Replacing the long-range repulsion in an acyclic C₁₂H₁₄ non-Kekulé diradical by a short-range lower bound

The molecule is C₁₂H₁₄, with the SMILES [CH2]C(=C)C(=C)C([CH2])=CC(=C)C=C. Its 12 carbons, numbered in that order, have one π orbital each, and the 11 bonds are 1–2–3, 4–5, 6–7, 8–9–10, 11–12, 2–4, 4–6, 6–8 and 9–11. The Hamiltonian is H = −t Σ hᵢⱼ + U Σ nᵢ↑nᵢ↓ + Σ Vᵢⱼ(nᵢ − 1)(nⱼ − 1), where hᵢⱼ = Σσ (c†ᵢσ cⱼσ + h.c.) hops along a bond. Here t = 2.4 eV and U = 11.13 eV. The geometry is idealized as flat, with bonds of 1.4 Å and 120° angles; 1–2–4–5, 2–4–6–8, 4–6–8–9, 6–8–9–11 and 8–9–11–12 are trans. The last sum has each pair of atoms once. At r Å apart, Vᵢⱼ is the Mataga–Nishimoto form U/(1 + Ur/14.4) rounded to 0.01 eV, which at the shortest distances gives 5.35 eV at 1.40 Å, 3.87 eV at 2.425 Å and 3.52 eV at 2.80 Å.

E₀ is the lowest energy of this finite Pariser–Parr–Pople model with 12 π electrons. How much of the repulsion can a short-range model keep, while staying below it as an operator?

Bounds are rounded outwards (lower ones down, upper ones up), and the uniform repulsion W is rounded down. Errors come from the printed numbers.

Up to one-body terms the repulsion is ½Σᵢⱼ Vᵢⱼnᵢnⱼ, with Vᵢᵢ = U. Some of its rows are:
atom 1: 11.13, 5.35, 3.87, 3.87, 2.88, 3.52, 3.87, 2.62, 2.27, 2.34, 1.87, 1.65
atom 2: 5.35, 11.13, 5.35, 5.35, 3.87, 3.87, 3.52, 2.88, 2.34, 2.27, 1.95, 1.68
atom 3: 3.87, 5.35, 11.13, 3.87, 3.52, 2.88, 2.62, 2.34, 1.95, 1.87, 1.68, 1.47
atom 4: 3.87, 5.35, 3.87, 11.13, 5.35, 5.35, 3.87, 3.87, 2.88, 2.62, 2.34, 1.95
atom 5: 2.88, 3.87, 3.52, 5.35, 11.13, 3.87, 2.88, 3.52, 2.62, 2.27, 2.27, 1.87
atom 6: 3.52, 3.87, 2.88, 5.35, 3.87, 11.13, 5.35, 5.35, 3.87, 3.52, 2.88, 2.34

Put xᵢ = nᵢ − 1, so that Σxᵢ = 0; all eigenvalues below are on such neutral vectors. If V − W is positive semidefinite on them, dropping ½x·(V − W)x can only lower the energy. This is Onsager's argument, and it leaves the repulsion W and a one-body potential. The simpler model's ground state, tried in the full H, also gives an upper bound. A uniform on-site W can be as large as V's least eigenvalue, 4.550 eV, whose charge pattern is (0.11, −0.39, 0.13, 0.55, −0.23, −0.51, 0.16, 0.31, −0.25, 0.08, 0.10, −0.05). With W = 4.54 eV, the dropped term's mean in H's numerical ground state is spread over V's eigenvectors as follows.

eigenvalue v | ⟨x²⟩ along it | ½(v − 4.54)⟨x²⟩
4.550 | 0.5219 | 0.003
4.761 | 0.5008 | 0.055
5.046 | 0.4628 | 0.117
5.776 | 0.4084 | 0.252
6.061 | 0.3996 | 0.304
6.736 | 0.1899 | 0.209
7.181 | 0.2374 | 0.313
7.813 | 0.1452 | 0.238
9.425 | 0.1402 | 0.342
10.882 | 0.0664 | 0.211
17.591 | 0.0242 | 0.158

A small semidefinite program then chooses, for each of three ranges, a W that is positive semidefinite on neutral vectors and makes that mean nearly least, and V − W ⪰ 0 is checked exactly after rounding. The longest-ranged W is not shown. The table has each entry where some W isn't 0.

atom or pair | V | W on-site | W up to one bond
1 | 11.13 | 6.42 | 6.18
2 | 11.13 | 3.91 | 6.27
3 | 11.13 | 6.50 | 7.09
4 | 11.13 | 4.12 | 5.96
5 | 11.13 | 5.59 | 6.40
6 | 11.13 | 4.29 | 5.96
7 | 11.13 | 5.51 | 6.01
8 | 11.13 | 5.14 | 6.01
9 | 11.13 | 3.78 | 5.81
10 | 11.13 | 5.92 | 6.44
11 | 11.13 | 4.93 | 6.89
12 | 11.13 | 5.60 | 7.78
1–2 | 5.35 | 0 | 0.85
2–3 | 5.35 | 0 | 1.15
2–4 | 5.35 | 0 | 0.83
4–5 | 5.35 | 0 | 0.62
4–6 | 5.35 | 0 | 0.73
6–7 | 5.35 | 0 | 0.79
6–8 | 5.35 | 0 | 0.86
8–9 | 5.35 | 0 | 0.70
9–10 | 5.35 | 0 | 0.73
9–11 | 5.35 | 0 | 0.82
11–12 | 5.35 | 0 | 1.80

Each interacting model's energy is certified by Barta's inequality in Lieb's cone of spin-reflection-positive states, in about 16 s. The best determinant found, with Sᶻ = 1, gives −17.333 eV, which is 2.095 eV above the last row's upper bound. Errors are measured from that bound, as shares of this correlation energy.

W | largest eigenvalue of V − W | dropped term's mean in H's state | Σ⟨nᵢ↑nᵢ↓⟩ in the simpler model | E₀ ≥ | E₀ ≤ | lower bound's error
none (Hartree) | 17.59 | 9.232 | degenerate | −32.370 | – | 618%
uniform on-site | 13.05 | 2.202 | 1.83 | −21.917 | −19.090 | 119%
on-site | 12.58 | 1.586 | 1.72 | −21.181 | −19.235 | 84%
up to one bond | 9.33 | 0.722 | 1.64 | −20.195 | −19.379 | 37%
up to two bonds | 7.28 | 0.447 | 1.60 | −19.901 | −19.400 | 23%
all of V | 0.00 | 0.000 | 1.55 | −19.429 | −19.428 | –

Cutting V off in the fluctuations x, while keeping the one-body potential, isn't safe. Taking U alone or U and the bonds' Vᵢⱼ as W leaves least eigenvalues of −6.58 and −8.84 eV in V − W, and gives energies of about −13.319 and −19.377 eV, both above E₀.